Certified bond orders and charges of a seven-site piece of the triangular lattice in the extended Hubbard model

The sites, with one orbital each, lie on a triangular grid:

 1   2
   3   4   5
         6   7

The 10 nearest-neighbour bonds are 1–2–…–7, 1–3, 2–4, 4–6 and 5–7. The Hamiltonian is H = −t Σ hᵢⱼ + U Σ nᵢ↑nᵢ↓ + V Σ (nᵢ − 1)(nⱼ − 1), where hᵢⱼ = Σσ (c†ᵢσ cⱼσ + h.c.) hops along a bond. Here t = 1, U = 3 and V = 0.5 on the bonds, so energies are in units of t.

Consider the lowest state of this finite lattice model with six electrons and total spin S = Sᶻ = 0, or the equal mixture if there are several. We bound its expectation values of 10 local operators X, such as h₂₃, n₄, n₂↑n₂↓ and S₂·S₃. A bond's order is ⟨hᵢⱼ⟩/2.

Bounds are rounded outwards (lower ones down, upper ones up, after a tiny safety margin that can shift even round values). Ratios and percentages come from the printed numbers.

The one-electron levels are −3, −2, 0, 1 (three times) and 2, so six free electrons close a shell below a gap of 1.000. A Lanczos vector of spin 0 over 1225 determinants shows that the lowest singlet has ⟨H⟩ ≤ −7.2442, against −6.6930 for the best determinant found, a correlation energy of 0.5512. So that singlet's ⟨X⟩ lies between the least and greatest values over all moments that obey its ceiling on ⟨H⟩, make ⟨A†B⟩ a positive semidefinite matrix, and have ⟨A†Z⟩ = 0 for Z = Σnᵢ − 6 and the total Sᶻ and S⁺. They are also invariant under spin rotations and the eight permutations of the sites that preserve H. A and B run over 1, cᵢσ, nᵢ, nᵢ↑nᵢ↓, cᵢ↑cᵢ↓ and the spins Sᵢ and the families below, together with adjoints, spin-rotated images and i ↔ j.

level | added | moments | ⟨H⟩ ≥ | room under the ceiling | room/correlation energy | seconds for all X
1 | nᵢ↓cᵢ↑ on the 7 sites | 70 | −8.2050 | 0.9608 | 174% | 1.0
2 | c†c and cc on all 21 pairs (the D, Q and G conditions); Sᶻᵢcⱼ↑ + S⁻ᵢcⱼ↓ on the 10 bonds | 250 | −7.3277 | 0.0835 | 15% | 5.2
3 | nᵢcⱼ↑ on the 10 bonds; c†ⱼ↓cᵢ↑cᵢ↓ on the 10 bonds; Sᶻᵢcₖ↑ + S⁻ᵢcₖ↓ on the 6 pairs i, k two bonds apart; the spin-½ parts of c†cc, one factor per site, on the 12 connected triples | 848 | −7.2511 | 0.0069 | 1.3% | 64
4 | stationarity conditions, ⟨[H, A†B]⟩ = 0, true of any eigenstate, for A and B of the form cᵢ↑ or nᵢ↓cᵢ↑ | 855 | −7.2509 | 0.0067 | 1.2% | 65

Each end of each interval on ⟨X⟩ has its own verified certificate.

X | free electrons | level 1 | level 2 | level 3 | level 4 | symmetry-averaged trial state
h₁₂ | 1.067 | [0.40, 1.33] | [0.70, 1.03] | [0.835, 0.932] | [0.853, 0.918] | 0.888
h₂₃ | 1.267 | [0.14, 1.69] | [1.09, 1.46] | [1.301, 1.382] | [1.322, 1.357] | 1.346
h₂₄ | 0.800 | [0.32, 1.00] | [0.64, 0.86] | [0.736, 0.799] | [0.749, 0.785] | 0.768
h₂₃ − h₂₄ | 0.467 | [−0.72, 1.18] | [0.31, 0.76] | [0.523, 0.626] | [0.553, 0.595] | 0.578
n₂ | 0.633 | [0.53, 1.08] | [0.652, 0.788] | [0.6952, 0.7309] | [0.7070, 0.7197] | 0.7119
n₄ | 1.200 | [0.30, 1.62] | [0.88, 1.29] | [1.030, 1.149] | [1.062, 1.119] | 1.093
n₂↑n₂↓ | 0.100 | [0.011, 0.185] | [0.047, 0.101] | [0.0687, 0.0848] | [0.0756, 0.0787] | 0.0770
n₄↑n₄↓ | 0.360 | [−0.01, 0.67] | [0.11, 0.37] | [0.2072, 0.2809] | [0.2300, 0.2586] | 0.2464
S₂·S₃ | −0.150 | [−0.66, 0.66] | [−0.317, −0.157] | [−0.2727, −0.2343] | [−0.2589, −0.2440] | −0.2529
S₂·S₄ | −0.060 | [−0.52, 0.18] | [−0.126, −0.040] | [−0.0748, −0.0569] | [−0.0715, −0.0594] | −0.0643

Level 2 proves that ⟨h₂₃⟩ > ⟨h₂₄⟩ and that the interaction lowers ⟨S₂·S₃⟩. Level 3 proves that the interaction lowers ⟨n₂↑n₂↓⟩. Subtracting level 4's intervals of h₂₃ and h₂₄ would give [0.537, 0.608], 1.69 times as wide as bounding the difference itself. Stationarity narrows the intervals by 32% for S₂·S₄ up to 81% for n₂↑n₂↓.

A worse trial state raises the ceiling. At level 3 the interval for h₂₄ then grows like this:

ceiling raised by | room | interval | width/√room
0 | 0.0069 | [0.736, 0.799] | 0.76
0.007 | 0.0139 | [0.723, 0.811] | 0.75
0.02 | 0.0269 | [0.704, 0.827] | 0.75
0.1 | 0.1069 | [0.637, 0.879] | 0.74

From the first row to the third, the width goes as the room to the power 0.49, near the ½ expected if the least energy at fixed ⟨X⟩ is quadratic in ⟨X⟩.